A local average in the hard-core lattice gas on a two-dimensional net with coordination 2 and 5

The infinite net has sites A, B and C in each cell (x,y). The bonds are A–A(0,1), A–B, A–C, A–C(−1,0), B–C, C–C(0,1) and their translates, where a bare letter means cell 0. Each site holds n = 0 or 1 particles. The Boltzmann weight has a factor (1 − nᵢnⱼ) for each bond and (2/3)^nᵢ for each site. Bound ⟨nᵢ⟩ on site A, averaged over the lattice's symmetries, in any periodic Gibbs state.

Bounds are rounded outwards (lower ones down, upper ones up), and the gaps between them come from the printed numbers.

Averaging over lattice symmetries keeps a state Gibbs. In a Gibbs state any finite set of free sites has Boltzmann probabilities given its boundary (the Dobrushin–Lanford–Ruelle equations), but the boundary's distribution is unknown. So any quantity's average lies between its least and greatest conditional mean, and terms that average to zero by symmetry may be added to it first. The tables give these conditional means, with one boundary state for each distinct row of means, and in each ⟨X⟩ is the wanted average. Boundary states that break an exclusion, or leave the free sites no allowed state, cannot occur and are left out.

Let site 0 = A be free, with the boundary 1 = A(0,1), 2 = A(0,−1), 3 = B, 4 = C, 5 = C(−1,0). Take X = n₀ and Y = (n₁ + n₂)/2. By symmetry ⟨X⟩ = ⟨Y⟩.
boundary | odds 0:1 | X | Y | X − (X − Y) | X − (2/7)(X − Y)
00000 | 3:2 | 2/5 | 0 | 0 | 2/7
00001 | 1:0 | 0 | 0 | 0 | 0
01000 | 1:0 | 0 | 1/2 | 0.500 | 0.143
11000 | 1:0 | 0 | 1 | 1.000 | 2/7
X − (X − Y) is least at 00000 and 00001, so ⟨X⟩ ≥ 0. X − (2/7)(X − Y) is greatest at 00000 and 11000, so ⟨X⟩ ≤ 2/7.

Let sites 0 = A and 1 = B be free, with the boundary 2 = A(0,1), 3 = A(0,−1), 4 = C, 5 = C(−1,0). Take X = n₀ and Y = (n₂ + n₃ + n₄ + n₅)/4. By symmetry ⟨X⟩ = ⟨Y⟩.
boundary | odds 00:01:10 | X | Y | X − (8/15)(X − Y) | X − (2/9)(X − Y)
0000 | 3:2:2 | 2/7 | 0 | 2/15 | 2/9
0001 | 3:2:0 | 0 | 1/4 | 2/15 | 0.056
0011 | 1:0:0 | 0 | 1/2 | 0.267 | 0.111
0111 | 1:0:0 | 0 | 3/4 | 0.400 | 0.167
1111 | 1:0:0 | 0 | 1 | 0.533 | 2/9
X − (8/15)(X − Y) is least at 0000 and 0001, so ⟨X⟩ ≥ 2/15. X − (2/9)(X − Y) is greatest at 0000 and 1111, so ⟨X⟩ ≤ 2/9.

Let sites 0 = A, 1 = B and 2 = C be free, with the boundary 3 = A(0,1), 4 = A(0,−1), 5 = C(−1,0), 6 = A(1,0), 7 = C(0,1), 8 = C(0,−1). Take X = (n₀ + n₂)/2 and Y = (n₃ + n₄ + n₅ + n₆ + n₇ + n₈)/6. By symmetry ⟨X⟩ = ⟨Y⟩.
boundary | odds 000:001:010:100 | X | Y | X − (2/5)(X − Y) | X − (3/22)(X − Y)
000000 | 3:2:2:2 | 2/9 | 0 | 2/15 | 19/99
000001 | 3:0:2:2 | 1/7 | 1/6 | 0.152 | 0.146
000011 | 3:0:2:2 | 1/7 | 1/3 | 0.219 | 0.169
000111 | 3:0:2:2 | 1/7 | 1/2 | 0.286 | 0.1916
001001 | 3:0:2:0 | 0 | 1/3 | 2/15 | 0.045
001011 | 3:0:2:0 | 0 | 1/2 | 0.200 | 0.068
001111 | 3:0:2:0 | 0 | 2/3 | 0.267 | 0.091
X − (2/5)(X − Y) is least at 000000 and 001001, so ⟨X⟩ ≥ 2/15. X − (3/22)(X − Y) is greatest at 000000, so ⟨X⟩ ≤ 19/99.

Using every such identity gives a linear program for the boundary states' probabilities. Each row below adds one set of free sites, which replaces any that it contains. Gaps are relative to |⟨nᵢ⟩|, which is 0.158 at the last row's midpoint.
region added | unknowns | ⟨nᵢ⟩ ≥ | ⟨nᵢ⟩ ≤ | gap | time
each single site | 20 | 0.105 | 0.223 | 75% | 0.02 s
A, B | 12 | 0.133 | 0.223 | 57% | 0.01 s
A, C | 40 | 0.133 | 0.192 | 37% | 0.03 s
C(−1,0), A | 70 | 0.133 | 0.178 | 28% | 0.04 s
A, B, C | 44 | 0.133 | 0.178 | 28% | 0.02 s
B(−1,0), C(−1,0), A | 50 | 0.133 | 0.175 | 27% | 0.03 s
B(−1,0), C(−1,0), A, B | 28 | 0.133 | 0.175 | 27% | 0.02 s
A, B, C, A(0,1), B(0,1) | 86 | 0.143 | 0.165 | 14% | 0.07 s
B(−1,0), C(−1,0), A, B, A(0,1), B(0,1) | 144 | 0.148 | 0.165 | 11% | 0.2 s
A, B, A(0,1), B(0,1), C(0,1), A(0,2), B(0,2) | 164 | 0.150 | 0.165 | 9.5% | 0.2 s

In row 10, the range is [0.000, 0.286] from one region and its own symmetries alone, [0.143, 0.165] with identities between single sites and [0.150, 0.165] with those between pairs. The largest shifts, in total variation, that each neighbour alone can cause in a site's distribution sum to as much as 5×2/5 = 2.00, so Dobrushin's criterion does not apply. With the weight (2/3)^(nᵢ) changed to w^(nᵢ), row 10 gives [0.120, 0.126] at w = 1/3, [0.138, 0.149] at w = 1/2, [0.157, 0.174] at w = 4/5 and [0.161, 0.179] at w = 7/8.